Local-energy lower bounds in the Pᵉ sector of charges −2, −1, +2 with masses 4, 1, 1

Particles 1, 2 and 3 have charges −2, −1, +2 and masses 4, 1, 1, and move in continuous space. With ħ = 1,
H = p₁²/8 + p₂²/2 + p₃²/2 − 4/r₁ − 2/r₂ + 2/r₁₂,
where r₁ and r₂ are measured from particle 3 and p₃ = −p₁ − p₂.
The Pᵉ sector has L = 1 and even parity. It has no s orbitals, so its continuum starts at E∞ = −1.6, the 2p energy of the pair (1, 3), whose reduced mass is 0.8. Bound the bottom E₁ of its spectrum from below without knowing any higher level, with gaps relative to |E∞|.

Bounds are rounded outwards (lower ones down, upper ones up). Gaps come from the printed numbers, as does the final percentage, which is rounded up.

Barta's inequality. Every function of the sector with L_z = 1 is A times a function of r₁, r₂, r₁₂, with wⱼ = xⱼ + iyⱼ and A = w₁z₂ − z₁w₂. Take φ = N exp(−S) with N = A, which needn't be normalizable. Writing ψ = φf gives ⟨H⟩ = ∫ |φ|² Σᵢ|∇ᵢf|²/(2mᵢ) + ⟨Hφ/φ⟩, so E₁ is at least the infimum of the local energy Hφ/φ = V + Σᵢ(ΔᵢS − |∇ᵢS|² + 2∇ᵢS·∇ᵢN/N)/(2mᵢ), as the kinetic energy annihilates N. The poles of the potential V cancel if S's slope in each distance is exactly that pair's reduced mass times its attraction, divided by 1 plus the order of N's zero where that pair meets, here 0.8 × 4/2, 0.5 × 2/2 and −0.8 × 2/2. That gives S₀ = 1.6r₁ + 0.5r₂ − 0.8r₁₂ and, with θᵢ the angle at particle i,
Hφ/φ = −2.25 + 0.32 cos θ₁ + 0.4 cos θ₂ − 0.8 cos θ₃.
This is least on a straight line, since a stationary triangle would need all three cosines' coefficients to share a strict sign. With particle 1, 2 or 3 in the middle it is −2.97, −3.13 or −0.73, so E₁ ≥ −3.13. Dropping the repulsion and p₃² gives −8.5, which is worse. From above, 140 Hylleraas terms reach only −1.5999579, so the bound is E₁ ≤ E∞ ≤ −1.6000000.

Cubic corrections. Take S = S₀ + P/(ℓ² + r₁² + r₂²) with ℓ = 3, where the cubic P leaves those slopes unchanged wherever two particles meet. Hφ/φ is concave in P, so the best P solves a convex problem. Its terms were dropped one at a time, always the one least missed on a sample of triangles. The table admits them in the reverse order, and gives the best bound so far:
term added | E₁ ≥ | gap/|E∞|
r₁₂² | −3.13 | 0.96
r₁³ | −3.06 | 0.91
r₂(r₁² − r₁₂²) | −2.587 | 0.62
r₂³ | −2.439 | 0.52
r₁(r₂² − r₁₂²) | −2.412 | 0.51
r₁₂³ | −2.401 | 0.50
[r₁r₂(r₁ + r₂ − r₁₂) + r₁₂(r₁² + r₂²)/2] | −1.902 | 0.19
r₂² | −1.884 | 0.18
r₁² | −1.812 | 0.13
r₁₂(r₁² − r₂²) | −1.804 | 0.13
With all the terms, ℓ = 0.9 gives −1.923, ℓ = 7 gives −1.981 and ℓ = 20 gives −2.548.

Certificates. Clearing denominators turns Hφ/φ − E into a polynomial of degree 11, and its Bernstein coefficients are checked to be nonnegative on boxes of size and shape that cover all triangles, however large. With P's coefficients rounded, which can cost a little,
P = 1.7r₁₂² − 0.55r₁³ − 0.37r₂(r₁² − r₁₂²) proves E₁ ≥ −2.592;
P = 1.83r₁₂² − 1.06r₁³ − 0.732r₂³ − 0.83r₁₂³ − 1.05r₁(r₂² − r₁₂²) − 1.27r₂(r₁² − r₁₂²) + 1.42[r₁r₂(r₁ + r₂ − r₁₂) + r₁₂(r₁² + r₂²)/2] proves E₁ ≥ −1.904;
P = 2.82r₁² + 1.81r₂² + 1.31r₁₂² − 1.17r₁³ − 0.656r₂³ − 0.614r₁₂³ − 0.72r₁(r₂² − r₁₂²) − 1.02r₂(r₁² − r₁₂²) + [r₁r₂(r₁ + r₂ − r₁₂) + r₁₂(r₁² + r₂²)/2] proves E₁ ≥ −1.822. On a few triangles, the local energy of S₀ compares as follows with that for the last P, whose three parts use the unrounded slopes:
r₁, r₂, r₁₂ | Hφ/φ for S₀ | S's three slopes | V | terms linear in S | quadratic term | Hφ/φ
1, 2, 2 | −2.02 | 1.71, 0.619, −0.128 | −4.00 | 5.05 | −2.41 | −1.36
1, 2, 3 | −0.73 | 1.81, 0.867, −0.204 | −4.33 | 5.91 | −0.98 | 0.60
1, 5, 4 | −2.97 | 1.60, −0.0272, 0.216 | −3.90 | 3.96 | −1.49 | −1.43
1, 5, 6 | −0.73 | 1.68, 0.251, −0.0215 | −4.07 | 4.17 | −1.38 | −1.28
2, 1, 1 | −3.13 | 1.39, 0.620, −0.357 | −2.00 | 3.18 | −2.64 | −1.46
2, 3, 4 | −1.48 | 1.42, 0.506, −0.00418 | −2.17 | 1.92 | −1.33 | −1.58
3, 4, 5 | −1.74 | 1.11, 0.342, 0.0809 | −1.433 | 0.871 | −0.924 | −1.486
5, 2, 4 | −2.60 | 0.527, 0.674, 0.00600 | −1.30 | 1.50 | −0.86 | −0.66

What holds the cubic bound down at ℓ = 3. The dual optimum (uncertified) is a distribution over the triangles where Hφ/φ is least. Each row merges nearby triangles and shows the heaviest:
weight | r₁, r₂, r₁₂
65% | 1.62, 5.22, 5.67
15% | infinitely large, as 1.00 : 1.00 : ≈ 0 (flat)
9% | ≈ 0, 4.06, 4.06 (flat)
7% | 1.31, 1.31, ≈ 0 (flat)
2% | 2.01, ≈ 0, 2.01 (flat)
2% | infinitely large, as ≈ 0 : 1.00 : 1.00 (flat)
< 1% | all others

Higher degrees. Take S = S₀ + P/(ℓ² + r₁² + r₂²)ⁿ, with P of degree 2n + 1 and ℓ from a coarse scan:
n | coefficients | ℓ | E₁ ≥ | gap/|E∞| | seconds
1 | 10 | 3 | −1.804 | 0.13 | 2
2 | 40 | 2 | −1.6000161 | 1.0e-5 | 10
At n = 2 the search stopped at its tolerance, 1e-5 of the energy.
So −1.6000161 ≤ E₁ ≤ −1.6000000. That doesn't decide whether particle 2 binds, but any binding is under 0.0011% of |E∞|.